Torsional levels of the ethylperoxy radical

Let φ be the O–O–C–C dihedral angle of the ethylperoxy radical (SMILES CCO[O]). In cm⁻¹, on 2π-periodic functions,

H = −(d/dφ)F(d/dφ) + V, F = 2.49 + 0.48 cos φ + 0.35 cos 2φ + 0.11 cos 3φ,
V = 239 + 197 cos φ + 155 cos 2φ + 181 cos 3φ − 17 cos 4φ − 19 cos 5φ − 8 cos 6φ.

V was fitted to B3LYP/def2-TZVPP energies along a relaxed scan (rms error 1 cm⁻¹), and F to the inverse reduced moment of inertia; the rounded numbers define H. Let E₀ < E₁ < … be the levels whose states are even in φ. Bound the ground level E₀ and the spacings above it, and find what they prove about the shape of the ethylperoxy radical. All claims are about this model, not about experiment.

Bounds, including derived ones, the tabulated min U and any figure marked "at least", are rounded outwards (lower ones down, upper ones up). Percentages come from the printed numbers.

Between 0° and 180°, V peaks at 0° (728.0) and 123° (256.1). The well at 74° has V = 0.31 and V″ = 2318.6, so its harmonic quantum is √(2·2.2472·2318.6) = 102.08 and its harmonic ground level 51.35. The well at 180° has V = 10.00 and V″ = 1291.0, so its harmonic quantum is √(2·2.2500·1291.0) = 76.22 and its harmonic ground level 48.11.

For any S(φ), Barta's inequality with exp S gives E₀ ≥ min U, where U = V − (FS′)′ − FS′². A cosine series S makes U a polynomial in cos φ, whose minimum is checked by Sturm's theorem.

S = 0.2 cos φ − 0.5 cos 2φ gives U ≈ 237.7 + 197.6 cos φ + 150.1 cos 2φ + 180.0 cos 3φ − 16.4 cos 4φ − 19.2 cos 5φ − 7.9 cos 6φ + 0.03 cos 7φ, with the minima 4.2 at 74° and 5.0 at 180°.

S = −2.84 cos φ − 1.82 cos 2φ − 2.1 cos 3φ gives a U with the minima 42.59 at 48°, 42.51 at 78° and 42.53 at 180°.

S = −2.746 cos φ − 1.778 cos 2φ − 2.106 cos 3φ + 0.061 cos 4φ gives a U with the minima 43.88 at 51°, 43.83 at 77° and 43.84 at 170°.

cosines in S | best min U found | distance to the upper bound 46.429478, relative to the zero-point energy 46.1 | time
1 | 0.3 | 100% | 60 ms
2 | 4.1 | 92% | 80 ms
3 | 42.5 | 8.5% | 100 ms
4 | 43.8 | 5.7% | 200 ms
6 | 46.16 | 0.58% | 300 ms
8 | 46.396 | 0.073% | 600 ms
12 | 46.42898 | 0.0011% | 2.0 s

Excited levels need another argument. Keep cos mφ for m ≤ M. Within the omitted waves H ≥ 2.13m², and only the first 6 of them couple back, so a finite matrix bounds every level from below. That floor passes E₁ only from m ≈ √(49.77/2.13) = 4.8. The upper ends are Ritz values, and the results after this table use M = 28. Rows that would repeat the one above are left out.

M | E₀ | E₁ | time
4 | [−51, 58] | [23, 90] | 8 ms
8 | [29, 48] | [46.0, 53.2] | 9 ms
12 | [46.421, 46.440] | [49.72, 49.84] | 10 ms
16 | [46.429457, 46.429520] | [49.7644, 49.7692] | 10 ms
20 | [46.429477, 46.429478] | [49.766363, 49.766380] | 20 ms
24 | [46.429477, 46.429478] | [49.766370, 49.766371] | 20 ms

In this table Barta's bound with 4 cosines is passed at M = 12. The lowest harmonic level, 48.11, is too high by at least 1.6.

With E₁ in [49.766370, 49.766371], the spacing E₁ − E₀ is 3.3368 to 3.3369. The same truncation works in the other sector, where the bounds are subtracted before rounding. Among sin mφ, the lowest level is 3.3368 to 3.3369 above E₀. E₀ is about 209.7 below the lowest peak, at 123°.

Which levels belong to the well at 74°? A Ritz vector's residual, over the certified distance to the neighbouring levels, bounds the error in any probability (Davis–Kahan), here by 0.0003. The weights from 0° to 123°, with its symmetric images, are:

level | energy | weight
E₀ | [46.429477, 46.429478] | ≤ 0.001
E₁ | [49.766370, 49.766371] | ≥ 0.999

So E₁ is the first of these levels to lie mostly in that range, and it is below the well's rim, 256.1. That conformer of the ethylperoxy radical is 3.3368 to 3.3369 cm⁻¹ above the ground level. Against the well at 180°, the minima alone would say −9.69, and the harmonic levels 3.24. Zero-point motion reverses their order.

Gaps and ratios use the printed bounds unless stated. Intermediate decimals and uncertified values are each rounded from full precision.